Lattice gas on the square lattice of alternating rows, with V₁, V₁′, V₁″, V₃‴, ε_A and ε_B

The infinite square lattice of alternating rows consists of the integer points (x, y), of type A for even y and B for odd y, with metric R² = x² + y². Each site has an occupation n = 0 or 1, and H = Σ V nᵢnⱼ, counting each pair once, with couplings labelled by symmetry class. A particle also costs ε_A on type A and ε_B on type B.

class | R² | example | pairs per site
1 | 1 | (0,0) to (0,1), A–B | 1
1′ | 1 | (0,0) to (1,0), A–A | 1/2
1″ | 1 | (0,1) to (1,1), B–B | 1/2
3‴ | 4 | (0,1) to (2,1), B–B, ends share no class-1 neighbours | 1/2

Bound the least energy per site E₀ at each density θ from 0 to 1, for (V₁, V₁′, V₁″, V₃‴, ε_A, ε_B) = (12, 6, 3, 1, 0, 10), (6, 6, −5, 6, 2, 0) and (3, 3, 2, 1, 2, 0).

With spatial averages θ = ⟨n⟩ and P = ⟨nᵢnⱼ⟩, the energy per site is E = V₁P₁ + (1/2)V₁′P₁′ + (1/2)V₁″P₁″ + (1/2)V₃‴P₃‴ + (1/2)ε_A θ_A + (1/2)ε_B θ_B. An inequality that holds in every state of a small cluster can be averaged over all the cluster's symmetry images. That makes it a linear constraint on these moments in any configuration, periodic or not. Below, a, b, c, … are the values on a cluster's sites, in order, and brackets give the classes of their pairs. Coexisting domains of two structures attain the chord between their points (θ, E). Kanamori's method proves a chord to be E₀ by writing E minus the chord as a sum of nonnegative terms. Overall θ = (θ_A + θ_B)/2.

For (12, 6, 3, 1, 0, 10), E = 5θ_B + 12P₁ + 3P₁′ + (3/2)P₁″ + (1/2)P₃‴. A search of periodic cells suggests these structures, with moments (θ_A, θ_B, P₁, P₁′, P₁″, P₃‴):
I: the empty lattice; (0, 0, 0, 0, 0, 0); θ = 0, E = 0
II: particles only where 2x + y ≡ 0 mod 4 (4-site cell); (1/2, 0, 0, 0, 0, 0); θ = 1/4, E = 0
III: particles only at (0,0), (1,1), (0,2), with periods (2,2), (2,−2) (8-site cell); (1/2, 1/4, 0, 0, 0, 0); θ = 3/8, E = 5/4
IV: particles only where 2x + 3y ≡ 0, 1, 2 mod 6 (6-site cell); (2/3, 1/3, 0, 1/3, 0, 0); θ = 1/2, E = 8/3
V: vacancies only where 2x + 3y ≡ 1, 3 mod 6 (6-site cell); (1, 1/3, 1/3, 1, 0, 0); θ = 2/3, E = 26/3
VI: vacancies only where 2x + y ≡ 1 mod 4 (4-site cell); (1, 1/2, 1/2, 1, 0, 1/2); θ = 3/4, E = 47/4
VII: vacancies only where 2x + 3y ≡ 1 mod 6 (6-site cell); (1, 2/3, 2/3, 1, 1/3, 1/3); θ = 5/6, E = 15
VIII: the full lattice; (1, 1, 1, 1, 1, 1); θ = 1, E = 22

Chord I–II is exact, as E = 5θ_B + 12P₁ + 3P₁′ + (3/2)P₁″ + (1/2)P₃‴ ≥ 0.
On the pair a (0,0), b (1,0) [types AA; in class 1′], L₁ = ⟨(1−a)(1−b)⟩ = 1 − 2θ_A + P₁′ ≥ 0.
Chord II–III is exact, as E − (10θ − 5/2) = (5/2)L₁ + 12P₁ + (1/2)P₁′ + (3/2)P₁″ + (1/2)P₃‴ ≥ 0.
On the 5-site cluster a (1,0), b (0,0), c (0,1), d (2,1), e (2,0) [types AABBA; bc, de in class 1; ab, ea in 1′; cd in 3‴], one of a ≠ b, b ≠ c, c ≠ d, d ≠ e, e ≠ a must fail. Their failure rates obey 2(1 − 2θ_A + 2P₁′) + 2(1 − θ_A − θ_B + 2P₁) + (1 − 2θ_B + 2P₃‴) ≥ 1, or L₂ = 2 − 3θ_A − 2θ_B + 2P₁ + 2P₁′ + P₃‴ ≥ 0.
Chord III–IV is exact, as E − ((34/3)θ − 3) = (7/3)L₁ + (1/3)L₂ + (34/3)P₁ + (3/2)P₁″ + (1/6)P₃‴ ≥ 0.
On (0,0), (0,1) [types AB; in class 1], L₃ = ⟨(1−a)(1−b)⟩ = 1 − θ_A − θ_B + P₁ ≥ 0.
On (0,1), (1,1), (2,1) [types BBB; ab, bc in 1″; ac in 3‴], the integer N = a+b+c has ⟨N⟩ = 3θ_B and ⟨N²⟩ = 3θ_B + 4P₁″ + 2P₃‴, so (N−1)(N−2) ≥ 0 gives L₄ = 1 − 3θ_B + 2P₁″ + P₃‴ ≥ 0.
Chord IV–V is exact, as E − (36θ − 46/3) = 3L₁ + 12L₃ + (1/3)L₄ + (5/6)P₁″ + (1/6)P₃‴ ≥ 0.
Chord V–VI is exact, as E − (37θ − 16) = 3L₁ + 12L₃ + (1/2)L₄ + (1/2)(1 − θ_A) + (1/2)P₁″ ≥ 0.
On (0,1), (1,1) [types BB; in class 1″], L₅ = ⟨(1−a)(1−b)⟩ = 1 − 2θ_B + P₁″ ≥ 0.
Chord VI–VII is exact, as E − (39θ − 35/2) = 3L₁ + 12L₃ + (1/2)L₄ + (1/2)L₅ + (3/2)(1 − θ_A) ≥ 0.
On (0,1), (2,1) [types BB; in class 3‴], L₆ = ⟨(1−a)(1−b)⟩ = 1 − 2θ_B + P₃‴ ≥ 0.
Chord VII–VIII is exact, as E − (42θ − 20) = 3L₁ + 12L₃ + (3/2)L₅ + (1/2)L₆ + 3(1 − θ_A) ≥ 0.

So at chemical potential μ the ground state has θ = 1/4 for 0 < μ < 10, θ = 3/8 for 10 < μ < 34/3, θ = 1/2 for 34/3 < μ < 36, θ = 2/3 for 36 < μ < 37, θ = 3/4 for 37 < μ < 39 and θ = 5/6 for 39 < μ < 42. A linear program at fixed θ also bounds E₀, starting from the range that the one-site moments leave each term alone (Fréchet's inequalities). The table gives its bound at the θ of II, III, IV, V, VI and VII as larger clusters are admitted, and the worst gap there, relative to the 49/12 by which IV beats a random arrangement with the same θ, which has E = 27/4.

θ | 1/4 | 3/8 | 1/2 | 2/3 | 3/4 | 5/6 | gap
each term alone (Fréchet) | 0 | 5/4 | 5/2 | 17/2 | 23/2 | 15 | 6.1%
plus L on ≤ 3 sites | 0 | 5/4 | 8/3 | 26/3 | 47/4 | 15 | 0
plus L on ≤ 5 sites | 0 | 5/4 | 8/3 | 26/3 | 47/4 | 15 | 0

For (6, 6, −5, 6, 2, 0), E = θ_A + 6P₁ + 3P₁′ − (5/2)P₁″ + 3P₃‴. The candidates are:
I: θ = 0, E = 0
IX: particles only at (0,1), (1,1), with periods (2,2), (2,−2) (8-site cell); (0, 1/2, 0, 0, 1/4, 0); θ = 1/4, E = −5/8
X: particles only at (0,0), (1,1), (2,1), with periods (0,2), (4,0) (8-site cell); (1/4, 1/2, 0, 0, 1/4, 0); θ = 3/8, E = −3/8
XI: vacancies on type A and particles on type B; (0, 1, 0, 0, 1, 1); θ = 1/2, E = 1/2
XII: vacancies only where 2x + y ≡ 0 mod 4 (4-site cell); (1/2, 1, 1/2, 0, 1, 1); θ = 3/4, E = 4
VIII: θ = 1, E = 21/2

On the sites of L₄, (a−b+c)(a−b+c−1) ≥ 0 gives L₇ = θ_B − 2P₁″ + P₃‴ ≥ 0.
Chord I–IX is exact, as E + (5/2)θ = (5/4)L₇ + (9/4)θ_A + 6P₁ + 3P₁′ + (7/4)P₃‴ ≥ 0.
Chord IX–X is exact, as E − (2θ − 9/8) = (9/8)L₆ + (5/4)L₇ + 6P₁ + 3P₁′ + (5/8)P₃‴ ≥ 0.
On a (0,0), b (1,0), c (0,1), d (1,1), e (2,1) [types AABBB], add these lines, whose means follow the arrows:
  −a → −θ_A
  −c → −θ_B
  ac + bd → 2P₁
  ab → P₁′
  −de → −P₁″
  ce → P₃‴
  ad − be → 0, in a further class 2, with R² = 2
Over 2⁵ states the least sum is −1, so L₈ = 1 − θ_A − θ_B + 2P₁ + P₁′ − P₁″ + P₃‴ ≥ 0.
Chord X–XI is exact, as E − (7θ − 3) = (1/2)L₆ + (5/2)L₈ + P₁ + (1/2)P₁′ ≥ 0.
On the square a (1,0), b (0,0), c (0,1), d (1,1) [types AABB; bc, da in 1; ab in 1′; cd in 1″], one of a ≠ b, b ≠ c, c = d, d ≠ a must fail. Their failure rates obey (1 − 2θ_A + 2P₁′) + 2(1 − θ_A − θ_B + 2P₁) + (2θ_B − 2P₁″) ≥ 1, or L₉ = 1 − 2θ_A + 2P₁ + P₁′ − P₁″ ≥ 0.
Chord XI–XII is exact, as E − (14θ − 13/2) = L₃ + 3L₆ + (5/2)L₉ + (1/2)P₁′ ≥ 0.
Chord XII–VIII is exact, as E − (26θ − 31/2) = 3L₁ + 6L₃ + 3L₆ + (1 − θ_B) + (5/2)(1 − P₁″) ≥ 0.
So θ = 1/4 for −5/2 < μ < 2, θ = 3/8 for 2 < μ < 7, θ = 1/2 for 7 < μ < 14 and θ = 3/4 for 14 < μ < 26.

For (3, 3, 2, 1, 2, 0), E = θ_A + 3P₁ + (3/2)P₁′ + P₁″ + (1/2)P₃‴. The candidates are:
I: θ = 0, E = 0
XIII: particles only where 2x + 3y ≡ 1 mod 6 (6-site cell); (0, 1/3, 0, 0, 0, 0); θ = 1/6, E = 0
XIV: particles only where 2x + 3y ≡ 0, 5 mod 6 (6-site cell); (1/3, 1/3, 0, 0, 0, 0); θ = 1/3, E = 1/3
XV: particles only where x + y ≡ 0 mod 2 (4-site cell); (1/2, 1/2, 0, 0, 0, 1/2); θ = 1/2, E = 3/4
XVI: vacancies only at (0,0), (1,1), (0,2), with periods (2,2), (2,−2) (8-site cell); (1/2, 3/4, 1/4, 0, 1/2, 1/2); θ = 5/8, E = 2
XII: θ = 3/4, E = 7/2
VIII: θ = 1, E = 7

Chord I–XIII is exact, as E = θ_A + 3P₁ + (3/2)P₁′ + P₁″ + (1/2)P₃‴ ≥ 0.
Chord XIII–XIV is exact, as E − (2θ − 1/3) = (1/3)L₄ + 3P₁ + (3/2)P₁′ + (1/3)P₁″ + (1/6)P₃‴ ≥ 0.
On the sites of L₈, add:
  −a → −θ_A
  −(c + d) → −2θ_B
  ac + bd → 2P₁
  ab → P₁′
  cd → P₁″
  ce → P₃‴
  ad − be → 0, in class 2
Over 2⁵ states the least sum is −1, so L₁₀ = 1 − θ_A − 2θ_B + 2P₁ + P₁′ + P₁″ + P₃‴ ≥ 0.
Chord XIV–XV is exact, as E − ((5/2)θ − 1/2) = (1/4)L₄ + (1/4)L₁₀ + (5/2)P₁ + (5/4)P₁′ + (1/4)P₁″ ≥ 0.
Chord XV–XVI is exact, as E − (10θ − 17/4) = (1/4)L₁ + (1/2)L₂ + 2L₃ + L₅ + (1/4)P₁′ ≥ 0.
Chord XVI–XII is exact, as E − (12θ − 11/2) = L₁ + 3L₃ + L₅ + (1/2)L₆ + (1/2)P₁′ ≥ 0.
Chord XII–VIII is exact, as E − (14θ − 7) = (3/2)L₁ + 3L₃ + L₅ + (1/2)L₆ + (1 − θ_B) ≥ 0.
So θ = 1/6 for 0 < μ < 2, θ = 1/3 for 2 < μ < 5/2, θ = 1/2 for 5/2 < μ < 10, θ = 5/8 for 10 < μ < 12 and θ = 3/4 for 12 < μ < 14.

The searches whose results were kept took 0.4 s.